Raising a lower bound with batches of operators: two C–Cl σ bonds and three lone pairs of carbon tetrachloride

Carbon tetrachloride (CCl₄, SMILES ClC(Cl)(Cl)Cl, with its heavy atoms numbered from the left). Bond lengths in Å: Cl1–C, C–Cl4 1.77. We keep 10 electrons in 7 localized RHF/6-31G* orbitals, and freeze the other 64. Filled in the mean field: 1 = σ(Cl1–C), 2 = σ(C–Cl4), 3 = p(Cl1), 4 = p′(Cl1), 5 = p(Cl4). Empty: 6 = σ*(Cl1–C), 7 = σ*(C–Cl4).

Let a_p and b_p remove an up and a down electron from orbital p, and E_pq = a_p†a_q + b_p†b_q. Then H = Σ h_pq E_pq + ½ Σ (pq|rs) (E_pq E_rs − δ_qr E_ps) is defined by these rounded integrals, with h_pq = h_qp and (pq|rs) = (qp|rs) = (rs|pq). Any others are set to zero. That can drop small repulsion integrals. With that and the rounding, this H is only a model of the active space. Energies are in millihartree.
h11 = −4345, h22 = −3972, h33 = −3597, h44 = −3601, h55 = −3050, h66 = −3448, h77 = −3126, h12 = −146, h13 = 34, h14 = −39, h15 = −23, h16 = −41, h17 = −42, h23 = 45, h24 = −48, h25 = −52, h26 = 94, h27 = −177, h34 = 9, h35 = 9, h36 = 3, h37 = −4, h45 = −17, h46 = −4, h47 = 4, h56 = 47, h57 = 6, h67 = 93
(11|11) = 650, (11|22) = 359, (11|33) = 429, (11|44) = 429, (11|55) = 230, (11|66) = 546, (11|77) = 366, (22|22) = 650, (22|33) = 230, (22|44) = 230, (22|55) = 429, (22|66) = 366, (22|77) = 546, (33|33) = 528, (33|44) = 470, (33|55) = 180, (33|66) = 398, (33|77) = 229, (44|44) = 528, (44|55) = 182, (44|66) = 398, (44|77) = 229, (55|55) = 528, (55|66) = 229, (55|77) = 398, (66|66) = 517, (66|77) = 374, (77|77) = 517
(12|12) = 12, (13|13) = 27, (14|14) = 27, (16|16) = 136, (17|17) = 16, (25|25) = 27, (26|26) = 16, (27|27) = 136, (34|34) = 29, (36|36) = 19, (46|46) = 19, (57|57) = 19, (67|67) = 22
(11|12) = 18, (11|16) = −29, (11|24) = 12, (11|26) = −27, (11|27) = 92, (11|56) = −15, (22|12) = 18, (22|16) = −92, (22|17) = 27, (22|27) = 29, (22|37) = −15, (22|47) = 16, (33|16) = 87, (33|26) = −19, (33|27) = 32, (33|37) = 19, (33|47) = −16, (33|56) = −12, (44|16) = 87, (44|26) = −19, (44|27) = 32, (44|37) = 15, (44|47) = −20, (44|56) = −12, (55|16) = −32, (55|17) = 19, (55|27) = −87, (55|37) = −12, (55|47) = 13, (55|56) = 19, (66|12) = 13, (66|16) = −44, (66|26) = −17, (66|27) = 100, (66|56) = −14, (77|12) = 13, (77|16) = −100, (77|17) = 17, (77|27) = 44, (77|37) = −14, (77|47) = 15
(12|16) = −12, (12|27) = 12, (12|67) = −12, (13|36) = 19, (14|46) = 19, (16|27) = −46, (16|37) = 12, (16|47) = −12, (17|67) = −16, (25|57) = −19, (26|67) = 16, (27|56) = −12

E₀ is the lowest energy of this finite-basis H for 10 electrons with total spin 0. ⟨H⟩ is linear in the moments γ_pq = ⟨E_pq⟩ and Γ(pq|rs) = ⟨E_pq E_rs⟩ − δ_qr γ_ps, the spin-free one- and two-electron reduced density matrices (RDMs). As H is real, we can take the state to be real, with γ_pq = γ_qp and Γ(pq|rs) = Γ(rs|pq) = Γ(qp|sr). Minimizing ⟨H⟩ over all values of the moments that meet a chosen set of necessary conditions is a semidefinite program, and gives a lower bound (the variational 2-RDM method, or bootstrap).

Our operators are the excitations E_pq, the triplet excitations M_pq = √6 b_p†a_q, the singlet pairs S_pq = b_q a_p + b_p a_q, the triplet pairs T_pq = √6 a_q a_p, the hole pairs S† and T†, and c_p = √2 a_p and c†. The square roots only clear fractions. Averaging a state over all directions of its spin leaves γ and Γ unchanged, so we always do so, for trial states too. Then γ and Γ determine the averages of our operators' products.

The N-representability conditions that we impose are:
- Sum rules, two for the number of electrons and one for the total spin: Σ γ_pp = 10, Σ_r Γ(pq|rr) = 9γ_pq and Σ_r Γ(pr|rq) = −3γ_pq.
- Box bounds: 0 ≤ γ_pp ≤ 2, 0 ≤ Γ(pp|qq) ≤ 4, and any other γ is within ±1 and Γ within ±2.
- ⟨A†A⟩ ≥ 0 for each single operator A above.
- The square O†O has ⟨O†O⟩ ≥ 0 for every real combination O of the operators in a chosen basis, so that their moment matrix ⟨A†B⟩ is positive semidefinite. It has a block for each type of operator, and the constant 1 counts as type E. Complete blocks give the P (S, T), Q (S†, T†) and G (E, M) conditions.

This H is small enough to diagonalize, so we do that first. To make a trial state, we take the main kets of the exact lowest state, and optimize and round their amplitudes. This trial state, which we don't normalize, gives an upper bound. In its kets, pq creates the singlet pair a_p†b_q† + a_q†b_p†, and pp creates a_p†b_p†.
ψ = 200|11 22 33 44 55⟩ − 18|11 33 44 55 77⟩ − 18|22 33 44 55 66⟩ − 10|17 22 33 44 55⟩ + 6|11 26 33 44 55⟩ + 5|16 27 33 44 55⟩ + 4|11 22 33 44 56⟩ − 3|11 22 33 44 57⟩ − 3|11 22 33 44 77⟩ − 3|11 22 33 55 66⟩ − 3|11 22 44 55 66⟩ + 2|11 22 33 46 55⟩ − 2|11 22 33 47 55⟩ + 2|11 22 37 44 55⟩ + 2|33 44 55 66 77⟩ − |11 22 36 44 55⟩ + |11 23 44 55 77⟩ − |11 25 33 44 77⟩ + |11 27 33 44 56⟩ − |11 33 44 55 66⟩ − |12 33 44 55 66⟩ − |12 33 44 55 77⟩ − |14 22 33 55 66⟩ + |16 22 33 44 55⟩ + |16 22 33 47 55⟩ − |16 22 37 44 55⟩ − |22 33 44 55 77⟩
Its energy is U ≈ −21854.916, and its correlation energy, counted from the determinant of its most occupied natural orbitals, is 30. The orbitals hold 1.98, 1.98, 2.00, 2.00, 2.00, 0.02 and 0.03 electrons, each rounded separately. By the gap we mean U minus the lower bound, and by a gain or loss a rise or fall of the lower bound. We also solve with complete blocks beforehand, and use that bound and E₀ to judge our progress and decide when to stop.

We start from 99 operators, and add 4 by a quick search that, after each solve, takes the candidate with the highest estimated gain per operator. That gives this basis:
Complete blocks: E, M
Block S†: S11†, S22†, S66†, S77†
The bound is then −21858.93.

For a large molecule, one solve for each operator is too slow, so here we add batches of up to 6. A candidate is an operator or small group that would give its block a negative eigenvalue at the minimizer, and its square is that of the lowest eigenvector. In each round we shortlist up to 80 candidates, by cheap estimates that use ψ. Choices are made before rounding, and ties or very near ties are broken arbitrarily. Gains, losses and computed bounds follow from the rounded gaps, so a very small gain or loss shows as zero. Moments, matrix entries, weights and other diagnostics are each rounded from unrounded values, so they can disagree in the last digits, or show as zero when small. Numbers are computed in floating point unless they are called proved. Proved bounds are rounded outwards, and the windows between them come from the printed numbers, as do percentages. By the minimizer we mean the optimal moments, taken near their analytic centre if they aren't unique.

If a square averages to −v at the minimizer, forcing it up to zero should raise the bound by about kv²/2, where k is its stiffness. A new operator often gains more than that, since it allows other squares too. One extra solve gives the stiffness of every square: 1/k = gᵀ(∇²Φ)⁻¹g, where g is the gradient of that average with respect to the independent moments, and Φ = −μ Σ log det is the interior-point solver's barrier, summed over the blocks and scalar inequalities, at the central path's point with μ = gap/200.

Candidates can overlap, if they push the minimizer the same way. With C_ij = g_iᵀ(∇²Φ)⁻¹g_j, the overlap of two is C_ij/√(C_ii C_jj), and a batch's joint estimate is the maximum of w·v − wᵀCw/2 over weights w ≥ 0. We fill batches in several ways: by violation per operator, by estimate per operator, by whatever adds most to the joint estimate per operator, and by estimate within each of the two most promising blocks, if that gives a full batch that is new. To offset the factors √6, we divide the violations in blocks M, T and T† by 3 before comparing them. We then solve again for each batch and keep the best. The gains of single candidates and pairs are shown only for comparison, and the pairs are mostly those with the lowest and highest overlaps.

The dual solution is a certificate: it writes ⟨H⟩ as the bound plus nonnegative terms, such as weighted squares. A term's slack is its value in ψ, so the slacks add up to the gap and show where the bound, or ψ, falls short. In a tight certificate, an operator's square can therefore have a large weight only if the operator nearly annihilates ψ. A certificate's split into squares isn't unique, so squares that we quote in different places can come from different splits.

Round 1. The gap is 4.01.
Slack in each block or other part of the certificate, leaving out any that rounds to zero: single operators 0.06, E 2.04, M 1.55, S† 0.36.
Terms with most slack, taking at most one from each block: the square of E77 + 0.93 E22 + 0.82 E55 − 3.57 + … with weight 289 has 0.6; the square of M11 + 0.88 M66 + 0.66 M46 − 0.6 M36 + … with weight 19 has 0.36; the square of S22† + 0.83 S11† + 0.11 S77† + 0.1 S66† with weight 76 has 0.28.
The candidates in any of the batches:
add | lowest eigenvector of the enlarged matrix | eigenvalue −v | eigenvector's square in ψ | k | kv²/2 | gain
S15† | 0.7 S15† − 0.7 S22† − 0.2 S11† − 0.07 S77† + … | −0.0041 | 0.0017 | 1600 | 0.01 | 0.02
S17† | S11† − 0.2 S17† + 0.1 S22† + 0.1 S66† + … | −0.00069 | 0.0014 | 72000 | 0.02 | 0.05
S24† | 0.7 S24† − 0.7 S11† − 0.1 S22† − 0.07 S66† + … | −0.0054 | 0.0014 | 1600 | 0.02 | 0.03
S33† | 0.7 S33† + 0.7 S11† + 0.09 S66† + … | −0.022 | 0.0013 | 1300 | 0.31 | 0.38
S34† | 0.7 S34† + 0.6 S22† + 0.2 S11† + 0.07 S77† + … | −0.0052 | 0.0017 | 440 | 0.01 | 0.01
S44† | 0.8 S44† + 0.7 S11† + 0.09 S66† − 0.03 S22† + … | −0.022 | 0.0014 | 1200 | 0.29 | 0.40
S55† | 0.8 S55† + 0.6 S22† − 0.2 S11† + 0.08 S77† + … | −0.025 | 0.0020 | 870 | 0.27 | 0.56
T16†, T27† | 0.8 T27† − 0.6 T16† | −0.0082 | 0.00071 | 4200 | 0.14 | 0.16
T23†, T34† | 0.8 T34† + 0.6 T23† | −0.0015 | 0 | 3200 | <0.01 | 0.01
T35†, T45† | 0.7 T35† − 0.7 T45† | −0.00094 | 0 | 2400 | <0.01 | 0.00
Some pairs of them:
one | other | overlap | gain from both
S15† | T16†, T27† | 0.00 | 0.18
S24† | T23†, T34† | −0.09 | 0.05
S55† | T16†, T27† | 0.08 | 0.70
T23†, T34† | T35†, T45† | 0.10 | 0.02
The batches:
filled by | candidates | sum of estimates | joint estimate | gain
most violated | S55†; S33†; S44†; S24†; S34†; S15† | 0.91 | 0.86 | 1.42
highest estimates | S33†; S44†; S55†; T16†, T27†; S24† | 1.03 | 0.93 | 1.54
best joint estimate | S33†; S44†; S55†; T16†, T27†; S17† | 1.03 | 0.93 | 1.58
block S† only | S33†; S44†; S55†; S24†; S17†; S15† | 0.92 | 0.89 | 1.47
block T† only | T16†, T27†; T23†, T34†; T35†, T45† | 0.14 | 0.15 | 0.18
We keep S17†, S33†, S44†, S55†, T16† and T27†.

Round 2. The gap is 2.434.
Slack by part: E 1.34, M 0.73, S† 0.35, T† 0.01.
Terms with most slack: the square of E77 + 0.96 E22 + 0.79 E55 − 3.34 + … with weight 235 has 0.43; the square of M11 + 0.7 M66 − 0.22 M17 + 0.21 M67 + … with weight 58 has 0.30; the square of S22† + 0.63 S11† + 0.13 S44† + 0.13 S33† + … with weight 82 has 0.23.
The off-diagonal moments that lower the minimizer's energy most, relative to ψ, are Γ(11|27) = −0.007 (0.000 in ψ; coefficient 184 in ⟨H⟩, counting every term with this moment), Γ(27|27) = −0.184 (−0.177 in ψ; coefficient 136 in ⟨H⟩) and Γ(26|26) = −0.05 (−0.01 in ψ; coefficient 16 in ⟨H⟩).
The candidates in any of the batches:
add | eigenvector | −v | in ψ | k | kv²/2 | gain
S11, S22, S66, S77 | 0.7 S77 + 0.7 S66 + 0.08 S22 + 0.08 S11 | −0.021 | 0.0036 | 640 | 0.14 | 0.135
S12† | 0.5 S12† + 0.5 S44† + 0.4 S33† + 0.4 S55† + … | −0.0026 | 0.0011 | 2300 | 0.008 | 0.024
S16† | 0.8 S22† + 0.4 S16† + 0.2 S11† + 0.2 S33† + … | −0.0025 | 0.0034 | 2700 | 0.008 | 0.034
S24† | 0.7 S24† − 0.7 S11† − 0.2 S22† − 0.07 S44† + … | −0.0036 | 0.0011 | 1800 | 0.012 | 0.022
S26† | 0.8 S22† + 0.4 S44† + 0.3 S33† + 0.2 S26† + … | −0.00051 | 0.0023 | 33000 | 0.004 | 0.025
S27† | 0.8 S11† − 0.5 S27† + 0.2 S55† + 0.1 S44† + … | −0.0036 | 0.0026 | 2000 | 0.013 | 0.030
S34† | 0.7 S34† + 0.6 S22† + 0.3 S11† + 0.3 S55† + … | −0.0041 | 0.0012 | 900 | 0.008 | 0.013
Some pairs of them:
one | other | overlap | gain from both
S11, S22, S66, S77 | S16† | −0.13 | 0.186
S12† | S26† | 0.22 | 0.046
S16† | S27† | 0.18 | 0.055
S26† | S27† | 0.07 | 0.055
The batches:
filled by | candidates | sum of estimates | joint estimate | gain
most violated | S11, S22, S66, S77; S34†; S27† | 0.161 | 0.18 | 0.196
highest estimates | S11, S22, S66, S77; S27†; S24† | 0.165 | 0.18 | 0.195
best joint estimate | S11, S22, S66, S77; S27†; S16† | 0.161 | 0.19 | 0.218
block S† only | S27†; S24†; S16†; S34†; S12†; S26† | 0.053 | 0.050 | 0.140
We keep S11, S22, S66, S77, S16† and S27†. To see why S77 and S22 go together, note that S77|11 33 44 55 77⟩ = S22|11 22 33 44 55⟩. These kets have amplitudes −18 and 200 in ψ, so they cancel in S77 + 0.09 S22. Its square averages to 0.0018 in ψ, against 0.033 for S77 alone. The new certificate has S22 in the square of S77 + 0.74 S66 + 0.11 S22 + 0.08 S11, with weight 11, and its cross terms with S22 supply 3.5 of the coefficient 16 of Γ(26|26) in ⟨H⟩.

Round 3. The gap is 2.216.
The candidates in any of the batches:
add | eigenvector | −v | in ψ | k | kv²/2 | gain
S12, S16, S27 | 0.5 S27 − 0.5 S16 + 0.5 S66 + 0.5 S77 + … | −0.014 | 0.0041 | 4500 | 0.44 | 0.345
S16 | 0.8 S77 − 0.5 S16 + 0.3 S66 + 0.08 S22 + … | −0.0071 | 0.0039 | 4000 | 0.10 | 0.107
S25 | 0.8 S77 + 0.6 S66 + 0.09 S22 − 0.024 S25 + … | −0.0011 | 0.0037 | 11000 | 0.007 | 0.015
S27 | 0.8 S66 + 0.5 S27 + 0.3 S77 + 0.08 S11 + … | −0.0066 | 0.0047 | 4100 | 0.089 | 0.098
S33 | 0.8 S66 + 0.6 S77 + 0.08 S11 + 0.014 S33 + … | −0.00052 | 0.0030 | 16000 | 0.002 | 0.007
S55 | 0.9 S77 + 0.3 S66 + 0.09 S22 + 0.019 S55 + … | −0.0011 | 0.0022 | 19000 | 0.011 | 0.022
S12† | 0.6 S12† + 0.5 S44† + 0.4 S33† + 0.4 S55† + … | −0.0026 | 0.0012 | 2600 | 0.009 | 0.015
S24† | 0.7 S24† − 0.6 S11† − 0.3 S22† − 0.1 S55† + … | −0.0023 | 0.0010 | 2200 | 0.006 | 0.014
S25† | 0.7 S25† − 0.5 S11† − 0.3 S44† − 0.2 S22† + … | −0.0024 | 0.0011 | 1200 | 0.003 | 0.009
S26† | 0.8 S22† + 0.3 S44† − 0.3 S55† + 0.3 S26† + … | −0.00075 | 0.0023 | 17000 | 0.005 | 0.030
S34† | 0.7 S34† + 0.6 S22† + 0.3 S55† + 0.2 S11† + … | −0.0043 | 0.0010 | 860 | 0.008 | 0.014
S37† | 0.7 S11† + 0.6 S37† + 0.2 S33† − 0.2 S44† + … | −0.0012 | 0.00043 | 8300 | 0.006 | 0.025
S67† | 0.7 S27† − 0.7 S16† − 0.09 S22† + 0.06 S67† + … | −0.0040 | 0.0036 | 6900 | 0.055 | 0.069
Some pairs of them:
one | other | overlap | gain from both
S25 | S33 | 0.54 | 0.021
S25 | S25† | 0.48 | 0.019
S33 | S67† | −0.17 | 0.083
S24† | S67† | −0.02 | 0.088
The batches:
filled by | candidates | sum of estimates | joint estimate | gain
most violated | S16; S27; S34†; S67†; S12†; S25† | 0.264 | 0.26 | 0.335
highest estimates | S12, S16, S27; S67†; S55; S12† | 0.515 | 0.46 | 0.424
best joint estimate | S12, S16, S27; S12†; S55; S34† | 0.468 | 0.47 | 0.420
block S only | S12, S16, S27; S55; S25; S33 | 0.460 | 0.45 | 0.384
block S† only | S67†; S12†; S34†; S24†; S37†; S26† | 0.089 | 0.086 | 0.186
We keep S12, S16, S27, S55, S12† and S67†.

Round 4. The gap is 1.792.
Terms with most slack: the square of E77 + 0.98 E22 + 0.83 E55 − 3.27 + … with weight 205 has 0.41; the square of S77 + 0.73 S27 + 0.69 S66 − 0.51 S16 + … with weight 20 has 0.14; the square of S22† + 0.3 S11† + 0.29 S44† + 0.29 S33† + … with weight 65 has 0.13.
The candidates in any of the batches:
add | eigenvector | −v | in ψ | k | kv²/2 | gain
S17, S23, S25, S34 | S77 + 0.1 S17 + 0.09 S22 − 0.05 S66 + … | −0.0012 | 0.0013 | 9800 | 0.007 | 0.029
S33, S44 | 0.9 S66 − 0.4 S77 + 0.2 S27 − 0.2 S16 + … | −0.0032 | 0.0025 | 3800 | 0.019 | 0.061
S15† | 0.7 S15† + 0.5 S22† + 0.3 S55† − 0.2 S44† + … | −0.0012 | 0.00021 | 1800 | 0.001 | 0.006
S23† | 0.7 S23† − 0.5 S11† − 0.4 S33† − 0.2 S16† + … | −0.0013 | 0.00032 | 2100 | 0.002 | 0.005
S24† | 0.7 S24† − 0.6 S11† − 0.3 S22† + 0.07 S33† + … | −0.0022 | 0.00067 | 1800 | 0.004 | 0.011
S25† | 0.7 S25† − 0.5 S11† − 0.3 S44† − 0.2 S33† + … | −0.0012 | 0.00072 | 1100 | 0.001 | 0.002
S26† | 0.8 S22† − 0.4 S55† − 0.2 S11† + 0.2 S26† + … | −0.00029 | 0.0016 | 41000 | 0.002 | 0.010
S34† | 0.7 S34† + 0.6 S22† + 0.3 S55† + 0.1 S11† + … | −0.0037 | 0.00064 | 860 | 0.006 | 0.010
S47† | 0.5 S47† − 0.5 S27† − 0.5 S44† + 0.4 S16† + … | −0.00044 | 0.0014 | 15000 | 0.001 | 0.005
T17† | 0.8 T27† − 0.5 T16† + 0.04 T17† | −0.000071 | 0.00022 | 210000 | 0.001 | 0.002
T67† | 0.9 T16† + 0.5 T27† + 0.06 T67† | −0.00078 | 0.00059 | 20000 | 0.006 | 0.012
Some pairs of them:
one | other | overlap | gain from both
S17, S23, S25, S34 | S33, S44 | 0.40 | 0.105
S17, S23, S25, S34 | S34† | 0.29 | 0.034
S26† | T67† | 0.02 | 0.022
T17† | T67† | −0.29 | 0.019
The batches:
filled by | candidates | sum of estimates | joint estimate | gain
most violated | S34†; S24†; S33, S44; S23†; S25† | 0.032 | 0.033 | 0.092
highest estimates | S33, S44; T67†; S34†; S24†; S23† | 0.037 | 0.043 | 0.112
best joint estimate | S33, S44; T67†; S24†; S34†; T17† | 0.036 | 0.046 | 0.109
block S only | S33, S44; S17, S23, S25, S34 | 0.026 | 0.020 | 0.105
block S† only | S34†; S24†; S23†; S26†; S47†; S15† | 0.016 | 0.017 | 0.065
We keep S33, S44, S23†, S24†, S34† and T67†.

With 24 operators added, the bound is −21856.596 and the gap is 1.680. We stop here, because none of the batches that we try next would close even a twentieth of the gap.

To judge what completing one block would gain, we can add up kv²/2 over the negative eigenvectors that it would have at the last minimizer:
block | lowest eigenvalue | Σ kv²/2 | gain
S | −0.0024 | 0.020 | 0.084
S† | −0.0021 | 0.015 | 0.127
T | 0.0040 | 0 | 0.000
T† | −0.0022 | 0.024 | 0.270
Completing every block, which gives all of P, Q and G, would leave a gap of 1.187. Adding the T1 and T2 conditions as well, ⟨O†O + OO†⟩ ≥ 0 for every cubic O, would leave 0.398.

The sum-of-squares certificate for the conditions that we chose, rounded to rational numbers and verified in exact arithmetic, proves E₀ ≥ −21856.597. These are some of its main squares:
weight | operator | slack
385 | E16 − 0.33 E77 − 0.33 E22 + 1.23 + … | 0.25
375 | E27 − 0.23 E55 − 0.13 E77 + 0.44 + … | 0.21
191 | E22 + 0.98 E77 + 0.89 E55 − 3.73 + … | 0.29
90 | S11† + 0.14 S33† + 0.14 S44† + 0.1 S66† + … | 0.05
84 | S22† + 0.17 S55† + 0.1 S12† + 0.1 S77† + … | 0.06
57 | M11 + 0.93 M66 + 0.18 M55 + 0.11 M41 + … | 0.05
The sum E22 + E77 counts the electrons in σ(C–Cl4) and σ*(C–Cl4) together, and that number fluctuates much less than its parts: its variance is 0.0089 in ψ, against 0.041 for E77 alone.
Since E27 puts an electron into the nearly full σ(C–Cl4), it nearly annihilates ψ, and its square averages to only 0.021 there.
The sum E22 + E77 counts the electrons in σ(C–Cl4) and σ*(C–Cl4) together, and that number fluctuates much less than its parts: its variance is 0.0089 in ψ, against 0.036 for E22 alone.

With the trial state, we have proved −21856.597 ≤ E₀ ≤ −21854.916, a window of 1.681, or 5.6% of ψ's correlation energy. Our earlier diagonalization gave E₀ ≈ −21855.302, so the lower bound is off by 1.295 and the upper by 0.386.